Confining the equilibrium size of ¹Ag in two electrons on five charges 1/2 (flat bow tie)

Two electrons move in the continuum around fixed point charges: the equilateral triangles X(1)–X(2)–X(3) and X(1)–X(4)–X(5), of side R, point in opposite directions from X(1), in one plane, with X(2) on the same side as X(4). In atomic units Ĥ = h₁ + h₂ + 1/r₁₂ + C/R, with h = −∇²/2 − (1/2)/r_X(1) − (1/2)/r_X(2) − (1/2)/r_X(3) − (1/2)/r_X(4) − (1/2)/r_X(5). Here C/R is the centres' exact repulsion, so C is 6·(1/4)/1 + 2·(1/4)/1.732 + 2·(1/4)/2 ≈ 2.039. The point group is D2h, with X(1) at (0, 0, 0)R and X(2) at (−0.87, 0.50, 0)R and the others placed by symmetry. E(R) is the lowest level in ¹Ag (totally symmetric). Where is its minimum, with the shape held fixed?

Bounds are rounded outwards (lower ones down, upper ones up), C is rounded down in the bound for small R, and each chord's constant term comes from its rounded slope. Gaps and percentages come from the printed numbers, and the gaps are rounded up.

At each size, h is replaced by certified lower bounds on its levels, and 1/r₁₂ by the smaller (Q r₁₂ Q)⁻¹ on a set Q of orbital pairs. That is Bazley's lower bound on E, and it also gives a ρ below the next level. A normalized ψ of K correlated Gaussians gives the upper bound λ, with residual r = (Ĥ − λ)ψ. For a shift c that makes Ĥ + c positive, (Ĥ − E)(Ĥ − ρ)/(Ĥ + c) ≥ 0. This weighted form of Temple's inequality puts E within the gap μ(ρ + c)/(ρ − λ) of λ, for a certified μ ≥ ⟨r|(Ĥ + c)⁻¹|r⟩, rounded up far enough to cover the rounding of λ. An uncertified scan with a small basis locates the well and guides the choice of sizes. At R = 1.9, where ρ = −0.220 and c = 1.838:

K | λ | weighted gap
8 | −0.5914 | 0.00472·1.618/0.3714 ≤ 0.0206
16 | −0.59302 | 0.000936·1.618/0.37302 ≤ 0.00406
32 | −0.593340 | 0.000161·1.618/0.373340 ≤ 0.000698
64 | −0.5933945 | 1.82×10⁻⁵·1.618/0.3733945 ≤ 0.0000789
128 | −0.59340037 | 2.22×10⁻⁶·1.618/0.37340037 ≤ 0.00000962
256 | −0.59340097 | 4.05×10⁻⁷·1.618/0.37340097 ≤ 0.00000176

The well's lowest upper bound is U = −0.59340097, at R = 1.9. Other sizes, each with its own c, can do with fewer Gaussians where they lie well above that:

R | Bazley | ρ | K | λ | weighted gap | best lower bound L | seconds
0.7 | −0.0200 | 0.788 | 8 | 0.0085 | 0.00464·3.576/0.7795 ≤ 0.0213 | −0.0128 | 7.0
1.45 | −0.5818 | −0.092 | 32 | −0.566326 | 0.000143·1.973/0.474326 ≤ 0.000595 | −0.566921 | 7.9
1.79 | −0.6033 | −0.197 | 64 | −0.5922528 | 1.73×10⁻⁵·1.675/0.3952528 ≤ 0.0000734 | −0.5923262 | 15
1.875 | −0.6031 | −0.214 | 256 | −0.59334566 | 2.60×10⁻⁷·1.629/0.37934566 ≤ 0.00000112 | −0.59334678 | 130
1.894 | −0.6026 | −0.218 | 256 | −0.59339769 | 2.85×10⁻⁷·1.616/0.37539769 ≤ 0.00000123 | −0.59339892 | 130
1.9 | −0.6027 | −0.220 | 256 | −0.59340097 | 4.05×10⁻⁷·1.618/0.37340097 ≤ 0.00000176 | −0.59340273 | 100
1.906 | −0.6027 | −0.221 | 256 | −0.59339821 | 3.00×10⁻⁷·1.6/0.37239821 ≤ 0.00000129 | −0.59339950 | 130
1.923 | −0.6025 | −0.224 | 256 | −0.59335788 | 2.90×10⁻⁷·1.586/0.36935788 ≤ 0.00000125 | −0.59335913 | 140
2.01 | −0.6014 | −0.239 | 64 | −0.5924636 | 2.04×10⁻⁵·1.537/0.3534636 ≤ 0.0000888 | −0.5925524 | 16
2.45 | −0.5842 | −0.289 | 32 | −0.576715 | 0.000186·1.329/0.287715 ≤ 0.000860 | −0.577575 | 7.2
5 | −0.4477 | −0.353 | 8 | −0.4432 | 0.00512·0.76/0.0902 ≤ 0.0432 | −0.4477 | 5.2
11 | −0.3146 | −0.298 | 8 | −0.3102 | 0.00644·0.857/0.0122 ≤ 0.4524 | −0.3146 | 11
23 | −0.2934 | −0.294 | 8 | −0.270 | no bound | −0.2934 | 11

Scaling lengths by R turns R²Ĥ into a kinetic energy plus R times a fixed potential, so R²E is concave and lies above its chords. Between sizes a and b, R²(E − U) is therefore at least its own chord less |U|(R − a)(b − R). Give each size with L > U the reach w = R√((L − U)/|U|), rounded down. By Cauchy–Schwarz, E stays above U between two sizes whose reaches add up to more than the step between them:

R | L − U | w | w + next w, against the step
0.7 | 0.58060097 | 0.692 | 0.998 > 0.75
1.45 | 0.02647997 | 0.306 | 0.3821 > 0.34
1.79 | 0.00107477 | 0.0761 | 0.094 > 0.085
1.875 | 0.00005419 | 0.0179 | 0.02142 > 0.019
1.894 | 0.00000205 | 0.00352 | —
1.9 | −0.00000176 | no reach | —
1.906 | 0.00000147 | 0.00299 | 0.01909 > 0.017
1.923 | 0.00004184 | 0.0161 | 0.0921 > 0.087
2.01 | 0.00084857 | 0.076 | 0.476 > 0.44
2.45 | 0.01582597 | 0.4 | 2.87 > 2.55
5 | 0.14570097 | 2.47 | 10 > 6
11 | 0.27880097 | 7.53 | 23.83 > 12
23 | 0.30000097 | 16.3 | —

For small R, uniting the centres and dropping the electrons' repulsion (1s², charge 5/2) gives E ≥ −6.25 + 2.0386/R, which is at least 0.54 up to R = 0.3. Its reach there is 0.414, and 1.106 > 0.4 joins it to R = 0.7. For large R, the lowest level of h is above −0.2120 at R = 23 and never falls on stretching (Lieb and Simon), so from there on E ≥ −0.4240 > U. Over all R, then, E is lowest between R = 1.894 and 1.906 (±0.32%). The chords there, rounded down to R²E ≥ 2.13974707 − 2.25364786R and 2.14523287 − 2.25653512R, keep E above −0.5934030 and −0.5934031, so that minimum is in [−0.5934031, −0.59340097]. The minimum is between 0.34340097 and 0.3434031 below separated centres with one 1s electron on a charge 1/2 and one 1s electron on another charge 1/2 (−1/8 − 1/8 = −0.25), a depth known to ±0.00031%. Other ways of breaking up, or of changing shape, may lie lower. Bazley's bounds alone first exceed U at R = 1.45 and 2.45, going outwards.